Testing the textbook uncertainty estimate for a linear-plus-quadratic potential in three dimensions

(a) A particle in three dimensions has H = −∇² + V with V = r²/2 + 4r (ħ²/2m = 1). E₀ is its lowest energy. The kinetic energy here is at least (9/4)/⟨r²⟩. Let C be the minimum over s > 0 of F = 9/(4s²) + V(s). Prove or refute the claim E₀ ≥ C.
(b) E₀ is its lowest energy with angular momentum ℓ = 2. The kinetic energy here is at least (49/4)/⟨r²⟩. Let C be the minimum over s > 0 of F = 49/(4s²) + V(s). The rest is as in (a).
(c) E₀ is its lowest energy with angular momentum ℓ = 3. The kinetic energy here is at least (81/4)/⟨r²⟩. Let C be the minimum over s > 0 of F = 81/(4s²) + V(s). The rest is as in (a).

Bounds, including those on C, are rounded outwards (lower ones down, upper ones up). Gaps and percentages come from the rounded numbers as printed.

(a) The ground state has no node, so work among radial states. Here ∇²ψ = ψ″ + 2ψ′/r, with weight r².

Jensen's inequality would settle it if V were convex in r², but 4r is concave in it. Here F = s²/2 + 4s + 9/(4s²), and
  s²(F − 168/25) = s⁴/2 + 4s³ − 168s²/25 + 9/4 = s(s − 1)²(s/2 + 5) + (25/9)(s − 9/10)² + s²/450 ≥ 0
while F(1) = 1/2 + 4 + 9/4 = 27/4 = 6.75. So C is at most that, and at least 168/25 = 6.72.

The state ψ = e^(−a²r²/2) has ⟨rⁿ⁺²⟩/⟨rⁿ⟩ = (n + 3)/(2a²) and ⟨r⟩ = 2/(√π·a), and kinetic energy 3a²/2. So ⟨H⟩ = 3a²/2 + 3/(4a²) + 8/(√π·a), which has a minimum near a = 1.24, and a = 4/3 gives E₀ ≤ 8/3 + 27/64 + 6/√π = 593/192 + 6/√π < 6.474. That is less than C, so the claim is false.

A valid lower bound. For real W(r), integrating ‖ψ′ + Wψ‖² by parts gives H = A†A + U, with A = d/dr + W and U = V + div W − W², where div W = W′ + 2W/r (it is enough to treat ψ that vanish near r = 0). As A†A ≥ 0, E₀ ≥ inf U, and a number lies under U if the difference can be written with no negative term. With W = br + a, U = (1/2 − b²)r² + (4 − 2ab)r + 3b − a² + 2a/r, and inf U is largest near a = 0.804 and b = 0.707. For W = 2r/3 + 1,
  div W = 2 + 2/r and W² = 4r²/9 + 4r/3 + 1
  U = r²/18 + 8r/3 + 1 + 2/r
  r(U − 45/8) = r³/18 + 8r²/3 − 37r/8 + 2 = (r − 1)²(r/18 + 233/288) + (63/32)(r − 7/9)² ≥ 0
so E₀ ≥ 45/8 = 5.625.

So 5.625 ≤ E₀ ≤ 6.474, a gap of 13% of the zero-point energy. Numerically (uncertified) E₀ ≈ 6.4223. On the same scale the lower bound misses it by 12%, and the upper by 0.81%. C ≈ 6.7417 lies above the numerical E₀ by 5.0% of that scale.

(b) Writing ψ = r²Yf(r), with Y a spherical harmonic, makes f a radial function in 7 dimensions, with ∇²f = f″ + 6f′/r and weight r⁶.

Jensen's inequality would settle it if V were convex in r², but 4r is concave in it. Here F = s²/2 + 4s + 49/(4s²), and
  s²(F − 311/25) = s⁴/2 + 4s³ − 311s²/25 + 49/4 = s(s − 8/5)²(s/2 + 28/5) + (21/5)(s − 128/75)² + 623/37500 ≥ 0
while F(5/3) = 25/18 + 20/3 + 441/100 = 11219/900 < 12.466. So C is at most that, and at least 311/25 = 12.44.

The state f = e^(−a²r²/2) has ⟨rⁿ⁺²⟩/⟨rⁿ⟩ = (n + 7)/(2a²) and ⟨r⟩ = 16/(5√π·a), and kinetic energy 7a²/2. So ⟨H⟩ = 7a²/2 + 7/(4a²) + 64/(5√π·a), which has a minimum near a = 1.14, and a = 6/5 gives E₀ ≤ 126/25 + 175/144 + 32/(3√π) < 12.274. That is less than C, so the claim is false.

A valid lower bound. For real W(r), integrating ‖f′ + Wf‖² by parts gives H = A†A + U, with A = d/dr + W and U = V + div W − W², where div W = W′ + 6W/r (it is enough to treat f that vanish near r = 0). With W = br + a, U = (1/2 − b²)r² + (4 − 2ab)r + 7b − a² + 6a/r, and inf U is largest near a = 0.968 and b = 0.707. For W = 2r/3 + 1,
  div W = 14/3 + 6/r and W² = 4r²/9 + 4r/3 + 1
  U = r²/18 + 8r/3 + 11/3 + 6/r
  r(U − 47/4) = r³/18 + 8r²/3 − 97r/12 + 6 = (r − 3/2)²(r/18 + 359/144) + (49/144)(r − 15/14)² ≥ 0
so E₀ ≥ 47/4 = 11.75.

So 11.750 ≤ E₀ ≤ 12.274, a gap of 4.3% of the height above the bottom of the well. Numerically (uncertified) E₀ ≈ 12.2205. On the same scale the lower bound misses it by 3.9%, and the upper by 0.44%. C ≈ 12.4591 lies above the numerical E₀ by 2.0% of that scale.

(c) Writing ψ = r³Yf(r), with Y a spherical harmonic, makes f a radial function in 9 dimensions, with ∇²f = f″ + 8f′/r and weight r⁸.

Jensen's inequality would settle it if V were convex in r², but 4r is concave in it. Here F = s²/2 + 4s + 81/(4s²), and
  s²(F − 15) = s⁴/2 + 4s³ − 15s² + 81/4 = s(s − 15/8)²(s/2 + 47/8) + (675/128)(s − 47/24)² + 213/8192 ≥ 0
while F(11/6) = 121/72 + 22/3 + 729/121 = 131017/8712 < 15.039. So C is at most that, and at least 15.

The state f = e^(−a²r²/2) has ⟨rⁿ⁺²⟩/⟨rⁿ⟩ = (n + 9)/(2a²) and ⟨r⟩ = 128/(35√π·a), and kinetic energy 9a²/2. So ⟨H⟩ = 9a²/2 + 9/(4a²) + 512/(35√π·a), which has a minimum near a = 1.11, and a = 7/6 gives E₀ ≤ 49/8 + 81/49 + 3072/(245√π) < 14.853. That is less than C, so the claim is false.

A valid lower bound. For real W(r), integrating ‖f′ + Wf‖² by parts gives H = A†A + U, with A = d/dr + W and U = V + div W − W², where div W = W′ + 8W/r (it is enough to treat f that vanish near r = 0). With W = br + a, U = (1/2 − b²)r² + (4 − 2ab)r + 9b − a² + 8a/r, and inf U is largest near a = 1.01 and b = 0.707. For W = 2r/3 + 1,
  div W = 6 + 8/r and W² = 4r²/9 + 4r/3 + 1
  U = r²/18 + 8r/3 + 5 + 8/r
  r(U − 115/8) = r³/18 + 8r²/3 − 75r/8 + 8 = (r − 3/2)²(r/18 + 5/6) + 2(r − 7/4)² ≥ 0
so E₀ ≥ 115/8 = 14.375.

So 14.375 ≤ E₀ ≤ 14.853, a gap of 3.2% of the height above the bottom of the well. Numerically (uncertified) E₀ ≈ 14.7976. On the same scale the lower bound misses it by 2.9%, and the upper by 0.37%. C ≈ 15.0144 lies above the numerical E₀ by 1.5% of that scale.